Klein–Gordon levels of a spinless particle in the soft-core Coulomb potential, from both sides

In the continuum in three dimensions (ħ = c = 1, unit mass), (E − V)²ψ = (1 − ∇²)ψ with V = −1.2/√(r² + 1). Bound the lowest positive E for ℓ = 0, ℓ = 1 and ℓ = 2. Errors are relative to the binding energy 1 − E.

Bounds are rounded outwards (lower ones down, upper ones up). Errors come from the printed numbers.

In each sector, and for any φ(r), completing a square gives 1 − ∇² ≥ M = 1 + φ′ + (2ℓ + 2)φ/r − φ². A solution needs (E − V)² ≥ M somewhere, and V ≤ 0, so E ≥ inf L with L = V + √M. From above, a trial energy E < 1 is at or above the level once ⟨(E − V)²⟩ ≥ 1 + ⟨p²⟩ in some state, so any reduced radial function u gives E ≤ ⟨V⟩ + √(1 + ⟨p²⟩ − ⟨V²⟩ + ⟨V⟩²). From a simple start, and with coefficients from convex optimization, each step adds the term that does best and can be rounded and proved in interval arithmetic, with near ties going to the shorter formula. A few of the others, picked by rank, are compared with it, using unrounded and uncertified optima. The tables give L at a few radii, the lower bound's error, and the time to round and prove it. Errors are measured from the middle of a validated node count's interval.

Take ℓ = 0.
1. With φ = 0.8, M = 1.6/r + 0.36 and L ≥ 0.528, tightest at r ≈ 1.4.
2. Adding r/√(1 + r²) removes 90% of the error. That gain would be 89% as large with e^(−r) and 35% with 1/(1 + r). The constant drops out. With φ = 0.8r/√(1 + r²), M = 1 + 2.4/√(1 + r²) − 0.64r²/(1 + r²) − 0.8r²/(1 + r²)^(3/2) and L ≥ 0.5915, tightest at r ≈ 1.6.
3. Adding r/(25 + r²) removes 54% of the error. That gain would be 99.5% as large with r e^(−0.2r) and 3.0% with r e^(−0.5r). With φ = 0.75r/√(1 + r²) + 0.61r/(25 + r²), M = 1 + 2.25/√(1 + r²) − 0.5625r²/(1 + r²) + 1.83/(25 + r²) − 0.75r²/(1 + r²)^(3/2) − 0.915r²/((25 + r²)√(1 + r²)) − 1.5921r²/(25 + r²)² and L ≥ 0.5951, tightest at r ≈ 1.3 and 5.4.
4. Adding r/(4 + r²) removes 76% of the error. That gain would be 60% as large with r e^(−0.5r) and under 1% with e^(−r). With φ = 0.65r/√(1 + r²) + 0.96r/(25 + r²) + 0.2585r/(4 + r²), φ′ + 2φ/r = 0.65(3 + 2r²)/(1 + r²)^(3/2) + 0.96(75 + r²)/(25 + r²)² + 0.2585(12 + r²)/(4 + r²)² and L ≥ 0.59743, tightest at r ≈ 1.0 and 2.9.
A node count gives 0.5981822 < E < 0.5981823.
step | L(0.3) | L(0.9) | L(1.7) | L(2.9) | L(5) | error | time
1 | 1.237 | 0.570 | 0.532 | 0.564 | 0.589 | 17% | 30 ms
2 | 0.6346 | 0.6018 | 0.5916 | 0.5974 | 0.6040 | 1.7% | 50 ms
3 | 0.6167 | 0.5976 | 0.5966 | 0.5987 | 0.5953 | 0.77% | 70 ms
4 | 0.60290 | 0.59756 | 0.59788 | 0.59744 | 0.60396 | 0.19% | 0.1 s
u = r e^(−0.66r) has ⟨p²⟩ = 0.4356, ⟨V⟩ ≈ −0.56962 and ⟨V²⟩ ≈ 0.38025, so the root is about 1.17466 and E ≤ 0.6051 (1.7%). u = r e^(−0.832√(r² + 1.44)) has ⟨p²⟩ ≈ 0.4593267, ⟨V⟩ ≈ −0.5898558 and ⟨V²⟩ ≈ 0.3957217, so the root is about 1.1880803 and E ≤ 0.598225 (0.011%). The Schrödinger level, near 0.6362 with its rest mass, is too high by about 9.5%.

Take ℓ = 1. As V ≥ −1.2/r, N = ½ + √(2.25 − 1.44) ≈ 1.40000 gives E ≥ N/√(N² + 1.44) ≥ 0.759 (37%).
1. With φ = 0.58, M = 2.32/r + 0.6636 and L ≥ 0.813, tightest at r ≈ 2.0 and ∞.
2. Adding r/(25 + r²) removes 63% of the error. That gain would be 99.8% as large with r e^(−0.2r). With φ = 0.55 + 0.52r/(25 + r²), M = 2.2/r + 0.6975 + 2.6/(25 + r²) − 0.572r/(25 + r²) − 1.3104r²/(25 + r²)² and L ≥ 0.8203, tightest at r ≈ 2.0 and 8.2.
3. Adding e^(−2r) removes 54% of the error. That gain would be 84% as large with r e^(−2r). With φ = 0.54 + 0.56r/(25 + r²) − 0.54e^(−2r), M = 2.16/r + 0.7084 + 2.8/(25 + r²) − 0.6048r/(25 + r²) − 1.4336r²/(25 + r²)² − 2.16e^(−2r)/r + 1.6632e^(−2r) + 0.6048r e^(−2r)/(25 + r²) − 0.2916e^(−4r) and L ≥ 0.8226, tightest at r ≈ 2.1 and 7.3.
A node count gives 0.8245460 < E < 0.8245461.
step | L(1) | L(2.2) | L(3.8) | L(5.9) | L(10) | error | time
1 | 0.879 | 0.814 | 0.823 | 0.827 | 0.827 | 6.6% | 20 ms
2 | 0.8759 | 0.8208 | 0.8238 | 0.8216 | 0.8209 | 2.4% | 70 ms
3 | 0.8489 | 0.8227 | 0.8246 | 0.8230 | 0.8236 | 1.1% | 0.1 s
u = r² e^(−0.58r) has ⟨p²⟩ = 0.3364, ⟨V⟩ ≈ −0.322063 and ⟨V²⟩ ≈ 0.124785, so the root is about 1.146883 and E ≤ 0.82482 (0.16%). u = r² e^(−0.599√(r² + 0.64)) has ⟨p²⟩ ≈ 0.3375667, ⟨V⟩ ≈ −0.3232475 and ⟨V²⟩ ≈ 0.1245967, so the root is about 1.1478061 and E ≤ 0.824559 (0.0074%).

Take ℓ = 2. As V ≥ −1.2/r, N = ½ + √(6.25 − 1.44) ≈ 2.69317 gives E ≥ N/√(N² + 1.44) ≥ 0.9134 (4.5%).
1. With φ = 0.42, M = 2.52/r + 0.8236 and L ≥ 0.9066, tightest at r ≈ 2.1 and ∞.
2. Adding r/(5 + r) removes 99% of the error. That gain would be 99.6% as large with 1/(10 + r). With φ = 0.471 − 0.0779r/(5 + r), M = 2.826/r + 0.778159 − 0.5453/(5 + r) + 0.0733818r/(5 + r) + 0.0779r/(5 + r)² − 0.00606841r²/(5 + r)² and L ≥ 0.91697, tightest at r ≈ 4.2 and 9.8.
3. Adding r e^(−2r) removes 49% of the error. That gain would be 90% as large with e^(−r). With φ = 0.468 − 0.0738r/(5 + r) − 0.63r e^(−2r), M = 2.808/r + 0.780976 − 0.5166/(5 + r) + 0.0690768r/(5 + r) + 0.0738r/(5 + r)² − 0.00544644r²/(5 + r)² − 4.41e^(−2r) + 1.84968r e^(−2r) − 0.092988r²e^(−2r)/(5 + r) − 0.3969r²e^(−4r) and L ≥ 0.917045, tightest at r ≈ 5.0 and 11.
A node count gives 0.91712185 < E < 0.91712186.
step | L(3) | L(4.9) | L(7.7) | L(11) | L(20) | error | time
1 | 0.9103 | 0.9167 | 0.9182 | 0.9174 | 0.9145 | 13% | 20 ms
2 | 0.91757 | 0.91700 | 0.91700 | 0.91699 | 0.91730 | 0.18% | 80 ms
3 | 0.918040 | 0.917047 | 0.917078 | 0.917051 | 0.917239 | 0.093% | 0.2 s
u = r³ e^(−0.42r) has ⟨p²⟩ = 0.1764, ⟨V⟩ ≈ −0.1652289 and ⟨V²⟩ ≈ 0.0321776, so the root is about 1.0823692 and E ≤ 0.917141 (0.023%). u = r^2.94 e^(−0.414r) has ⟨p²⟩ ≈ 0.17847777, ⟨V⟩ ≈ −0.16612842 and ⟨V²⟩ ≈ 0.03263157, so the root is about 1.08325660 and E ≤ 0.9171282 (0.0077%).

Without the node counts, the best bounds above put the steps from one of these levels to the next between 0.2243 and 0.2272, and between 0.0924 and 0.0946.